Grand potential of free fermions on the triangular lattice with second neighbours at T = 1

The infinite triangular lattice with second neighbours has a site at each integer (r₁,r₂). Bonds join sites that differ by (1,0), (0,1), (1,−1), (1,1), (2,−1) or (1,−2). Spinless fermions hop with the one-particle matrix h, whose elements are −1 on every bond, at zero chemical potential. With Boltzmann's constant 1, bound W = −T ln 2 − Ω, where Ω is the grand potential per site.

Bounds are rounded outwards (lower ones down, upper ones up), and the gaps between them come from the printed numbers.

Over h's eigenvalues ε, Ω = ⟨ε⟩/2 − T⟨ln 2cosh(ε/2T)⟩. So W is the mean of g(x) = ln cosh((1/2)√x) over the spectrum of x = h². As a sum of T ln(1 + x/ν²) over Matsubara frequencies ν, g has derivatives of alternating sign. The largest absolute row sum of h is 12, so x ≤ 144.

Summing the squares in a row of hᵏ gives the diagonal of h²ᵏ.
h²: 12×1² = 12; h⁴: 12² + 6×6² + 6×5² + 6×4² + 18×2² + 6×1² = 684; h⁶: 6×63² + 60² + 6×51² + 6×36² + 12×27² + 6×19² + 18×12² + 6×6² + 24×3² + 6×1² = 64740.

For k = 0, 1, …, the moments mₖ = ⟨xᵏ⟩ begin 1, 12, 684, 64740, 7067340, 821569392, 99217443204, 12302349411924. The means of (144 − x)xᵏ begin 132, 1044, 33756, 2255220, 196127568, 19088549244.

A Gauss, Radau or Lobatto rule replaces the spectrum by a few weighted nodes with the same moments up to order K, fixing none, one or both ends of x's range as nodes. The others are the roots of a polynomial that is orthogonal under the weight which vanishes at those ends. The rule integrates a Hermite interpolant of g, whose remainder has one sign, so rules with a node at 0 give lower bounds and the others upper bounds.
K = 1: Lobatto gives (11/12) g(0) + (1/12) g(144), so W ≥ 0.442.
   Gauss gives g(12), so W ≤ 1.070.
K = 2: Radau gives (15/19) g(0) + (4/19) g(57), so W ≥ 0.648.
   Radau gives (484/499) g(87/11) + (15/499) g(144) ≈ 0.748 + 0.160, so W ≤ 0.908.
K = 3: Lobatto gives (403/582) g(0) + 0.28915 g(97/3) + (37/2010) g(144) ≈ 0 + 0.6226 + 0.0977, so W ≥ 0.720.
   Gauss, from the roots of 45x² − 4711x + 25752, gives 0.9333 g(5.786) + 0.06673 g(98.90) ≈ 0.556 + 0.286, so W ≤ 0.842.
K = 4: Radau, from the roots of 1073x² − 140715x + 2231920, gives 0.5723 g(0) + 0.38416 g(18.46) + 0.043560 g(112.7) ≈ 0 + 0.564 + 0.201, so W ≥ 0.765.
   Radau, from the roots of 11687x² − 911277x + 4218688, gives 0.90789 g(4.9427) + 0.081032 g(73.03) + 0.011074 g(144) ≈ 0.4732 + 0.2901 + 0.0588, so W ≤ 0.823.

Gaps are relative to the last row's midpoint, W ≈ 0.796, and some odd K are skipped.
K | W ≥ | W ≤ | gap/W
5 | 0.781 | 0.811 | 3.8%
6 | 0.789 | 0.805 | 2.0%
7 | 0.7922 | 0.8003 | 1.0%
8 | 0.7939 | 0.7983 | 0.55%
10 | 0.7954 | 0.7967 | 0.16%
12 | 0.79590 | 0.79629 | 0.049%
14 | 0.79604 | 0.79617 | 0.016%
16 | 0.796085 | 0.796124 | 0.0049%
18 | 0.796096 | 0.796110 | 0.0018%
20 | 0.7961010 | 0.7961050 | 0.00050%
These rules and 20 exact moments took 0.2 s. The high-temperature series begins 3/2 − 57/16 + 1079/48 − 95353/512 ≈ −165.8, with growing terms. At K = 8, knowing only x ≤ 288 gives W ≤ 0.7995, and having no ceiling W ≤ 0.8003, which multiply the gap by 1.3 and 1.5.

The derivatives of ½√x tanh(√x/2T) and of √x alternate too. At K = 20, the first gives the energy −1.139533 ≤ ⟨H − μN⟩ ≤ −1.139487 per site, hence for the entropy s = (⟨H − μN⟩ − Ω)/T, 0.349715 ≤ s ≤ 0.349766. The second gives −1.322 ≤ Ω ≤ −1.287 at T = 0.